Density-matrix conditions for the anion of 6-phenylfulvene in the Hubbard model

The neutral parent is C₁₂H₁₀, with the SMILES C1=CC(=Cc2ccccc2)C=C1. Its 12 carbons, numbered in that order, have one π orbital each, and the 13 bonds are 1–2–…–10, 11–12, 1–12, 3–11 and 5–10. The Hamiltonian is H = −t Σ hᵢⱼ + U Σ nᵢ↑nᵢ↓, where hᵢⱼ = Σσ (c†ᵢσ cⱼσ + h.c.) hops along a bond. Here t = 1 and U = 2, so energies are in units of t.

We bound E₀, the lowest energy of this finite lattice model with 13 π electrons and any spin, by minimizing ⟨H⟩ under conditions that every two-electron density matrix obeys. The dual solutions are verified in interval arithmetic.

Bounds are rounded outwards (lower ones down, upper ones up). Gaps, gains and their percentages come from the printed numbers.

The Hückel levels are −2.246, −2, −1.334, −1, −0.793, −0.618, 0.178, 1, 1.183, 1.618, 1.821 and 2.190, so 13 free electrons leave an open shell, with one in the orbital at 0.178. The best determinant found gives E₀ ≤ −8.874 and a Lanczos vector of spin 1/2 over 731,808 determinants gives E₀ ≤ −9.563, a correlation energy of 0.689.

Averaged over spin rotations and the four permutations of the atoms that preserve H, the one- and two-electron density matrices have 1974 distinct entries, which fix ⟨H⟩ and are tied by ⟨Σnᵢ⟩ = 13 and ⟨c†c(Σnᵢ − 13)⟩ = 0. Condition D asks for ⟨A†A⟩ ≥ 0 for every combination A of products cc, which gives blocks of 78 singlet and 66 triplet pairs. Alone, it lets all 78 electron pairs take the ground state of two electrons with the one-body terms divided by 12. That energy is at least −0.3562 for a singlet and −0.3539 for a triplet, so E₀ ≥ 78×(−0.3562) = −27.7836. This puts 10.02 electrons in one orbital.

Q does the same for c†c†, and G for c†c less a constant, with 144 charge and 144 spin operators. T1 and T2 ask for ⟨A†A + AA†⟩ ≥ 0 with A made of ccc or of c†cc, in which three-electron terms cancel. Here their terms lie on at most two atoms or on one of the 16 connected triples. Symmetry splits the blocks further.

conditions | largest block | seconds | E₀ ≥ | gap/correlation energy
DQ | 42 | 6.0 | −11.407 | 268%
DG | 72 | 14 | −9.918 | 52%
DQG | 72 | 13 | −9.794 | 34%
DQG + T1 | 81 | 16 | −9.741 | 26%
DQG + T2 terms within a bond | 72 | 17 | −9.794 | 34%
DQG + T2 terms on any two atoms | 200 | 24 | −9.741 | 26%
DQG + T1 + T2 | 251 | 39 | −9.665 | 15%

The optima found violate the missing conditions by these lowest eigenvalues, for A with a unit vector of coefficients over distinct products of spin orbitals.

optimum | Q (singlet, triplet) | G (charge, spin) | T1 (spin ½, 3/2) | T2 (spin ½, 3/2)
D | −5.4, −5.4 | −28, −55 | −3.5, −2.1 | −20, −19
DQ | imposed | −0.36, −0.36 | −0.082, −0.032 | −0.40, −0.34
DG | −0.090, −0.020 | imposed | −0.028, ≥ 0 | −0.046, −0.016
DQG | imposed | imposed | −0.0094, −0.0071 | −0.014, −0.0087
DQG + T1 | imposed | imposed | imposed | −0.0088, −0.0081

A most violated T2 operator at the DQG optimum has 1%, 87% and 12% of its weight on one, two and three atoms. Of the 0.129 that T1 and T2 gain together, T1 alone brings 41% and T2 within bonds 0%. Taking one block out of DQG lowers its unrounded bound by 0.297 for G's spin block, 0.104 for G's charge block, 0.071 for Q's singlets, 0.051 for D's singlets and 0.009 for Q's triplets, and by under 0.001 for D's triplets. Some of the uncertified optimal moments compare with the symmetry-averaged trial state's as follows.

moment | DQ | DQG | all five | trial state
⟨n₁⟩ | 1.137 | 1.151 | 1.152 | 1.161
⟨n₂⟩ | 1.153 | 1.163 | 1.167 | 1.173
⟨n₃⟩ | 1.116 | 1.125 | 1.134 | 1.141
⟨n₄⟩ | 1.081 | 1.080 | 1.074 | 1.072
⟨n₅⟩ | 1.040 | 1.031 | 1.030 | 1.024
⟨n₁↑n₁↓⟩ | 0.174 | 0.259 | 0.267 | 0.279
⟨n₂↑n₂↓⟩ | 0.186 | 0.262 | 0.274 | 0.286
⟨n₃↑n₃↓⟩ | 0.161 | 0.245 | 0.268 | 0.281
⟨n₄↑n₄↓⟩ | 0.123 | 0.177 | 0.183 | 0.192
⟨n₅↑n₅↓⟩ | 0.117 | 0.191 | 0.206 | 0.209
⟨h₁₂⟩ | 1.319 | 1.293 | 1.304 | 1.318
⟨h₁,₁₂⟩ | 1.081 | 1.141 | 1.136 | 1.145
⟨h₂₃⟩ | 0.995 | 1.041 | 1.052 | 1.059
⟨h₃₄⟩ | 0.990 | 0.972 | 0.984 | 0.970
⟨h₄₅⟩ | 1.037 | 1.019 | 1.014 | 0.998
⟨S₁·S₂⟩ | −0.604 | −0.254 | −0.249 | −0.242
⟨S₁·S₁₂⟩ | −0.398 | −0.195 | −0.184 | −0.175
⟨S₂·S₃⟩ | −0.335 | −0.159 | −0.152 | −0.145
⟨S₃·S₄⟩ | −0.366 | −0.152 | −0.143 | −0.125
natural occupation 6 | 1.935 | 1.920 | 1.924 | 1.931
natural occupation 7 | 1.063 | 1.054 | 1.027 | 1.009
natural occupation 8 | 0.065 | 0.089 | 0.091 | 0.071

As U varies, the first three rungs give these lower bounds.

U | best determinant | trial spin | E₀ ≤ | DQ | DG | DQG | last gap/correlation energy
−4 | −30.895 | 1/2 | −32.674 | −224.974 | −34.117 | −33.926 | 70%
1 | −12.323 | 1/2 | −12.500 | −13.247 | −12.600 | −12.562 | 35%
2 | −8.874 | 1/2 | −9.563 | −11.407 | −9.918 | −9.794 | 34%
4 | −3.010 | 1/2 | −4.738 | −8.439 | −5.876 | −5.487 | 43%
8 | 3.757 | 1/2 | 2.027 | −3.546 | −0.746 | 0.450 | 91%
16 | 13.043 | 1/2 | 11.823 | 5.104 | 5.803 | 9.580 | 184%